Is there a bond in the 5fπ state of BeHe⁵⁺?

An electron in ℝ³ has H = −½Δ − 4/r_A − 2/r_B in atomic units, with A and B fixed R apart. In ξ = (r_A+r_B)/R and η = (r_B−r_A)/R, the level that becomes 5f in the united atom, 5fπ, has axial angular momentum m = 1, one node in ξ and 2 nodes in η. With its energy E(R), does W = E + 8/R have a well, or dip under its limit at infinite R?

Bounds are rounded outwards (lower ones down, upper ones up), with distances after "good to" rounded up. The percentage and the limit on t come from the printed numbers, and are rounded down.

3pπ, 4dπ and 5fπ never cross, so at large R they end at −8/9 (n = 3 on A), −1/2 (n = 4 on A) and −8/25 (n = 5 on A), 5fπ with parabolic numbers n₁ = 1, n₂ = 2. There W ≈ −8/25 + 6/R − 15/(4R²) + 225/(8R³) (uncertified), which repels at long range through the charges 2 and 3 of the fragments.

With E = −2p²/R², 2r_Ar_B(H−E) is the sum of X = −∂(ξ²−1)∂ + 1/(ξ²−1) + p²(ξ²−1) − 6Rξ on ξ > 1 and Y = −∂(1−η²)∂ + 1/(1−η²) + p²(1−η²) − 2Rη on |η| < 1. X's second eigenvalue α and Y's third β grow with p and cancel at the level, so 5fπ lies above a trial energy exactly when α + β > 0 there. On Laguerre and Legendre series, X and Y are diagonal plus a sum of squares. Dropping the squares beyond a cut gives exact floors under α and β, and zeroing the coefficients beyond it gives ceilings. At R = 10, cuts at N Laguerre and L Legendre terms give:
N | L | W ≥ | W ≤ | above −8/25?
3 | 4 | −0.028 | 0.253 | yes
3 | 6 | 0.213 | 0.238 | yes
4 | 8 | 0.230 | 0.234 | yes

By the virial theorem the product RE falls as R grows, with slope −⟨−½Δ⟩. So a floor under E at R keeps W ≥ −8/25 inwards as far as (RE + 8)/(−8/25). From R = 100:
E(100) ≥ −0.341, so RW ≥ 100×(−0.341) + 8 = −26.1, good to 82.
E(82) ≥ −0.345, so RW ≥ 82×(−0.345) + 8 = −20.29, good to 64.
E(64) ≥ −0.353, so RW ≥ 64×(−0.353) + 8 = −14.592, good to 46.
E(46) ≥ −0.365, so RW ≥ 46×(−0.365) + 8 = −8.79, good to 28.
E(28) ≥ −0.396, so RW ≥ 28×(−0.396) + 8 = −3.088, good to 10.
E(10) ≥ −0.568, so RW ≥ 10×(−0.568) + 8 = 2.32, which isn't negative.
These 6 steps (90 ms) prove W ≥ −8/25 for all R ≤ 100. They exclude neither a well above −8/25 nor one beyond 100. The 6/R alone would allow steps of 6/(8/25) ≈ 18.8; the first is 18, and the shortest but the last 18.

At R = 10, E ≤ −0.5672 lies at least 0.247 under −8/25, which is at least 30.8% of the repulsion 8/10. Multiplying both charges by t and dividing R by t multiplies E by t² and the repulsion by t³, so 5fπ would dip under its limit for t < 0.308.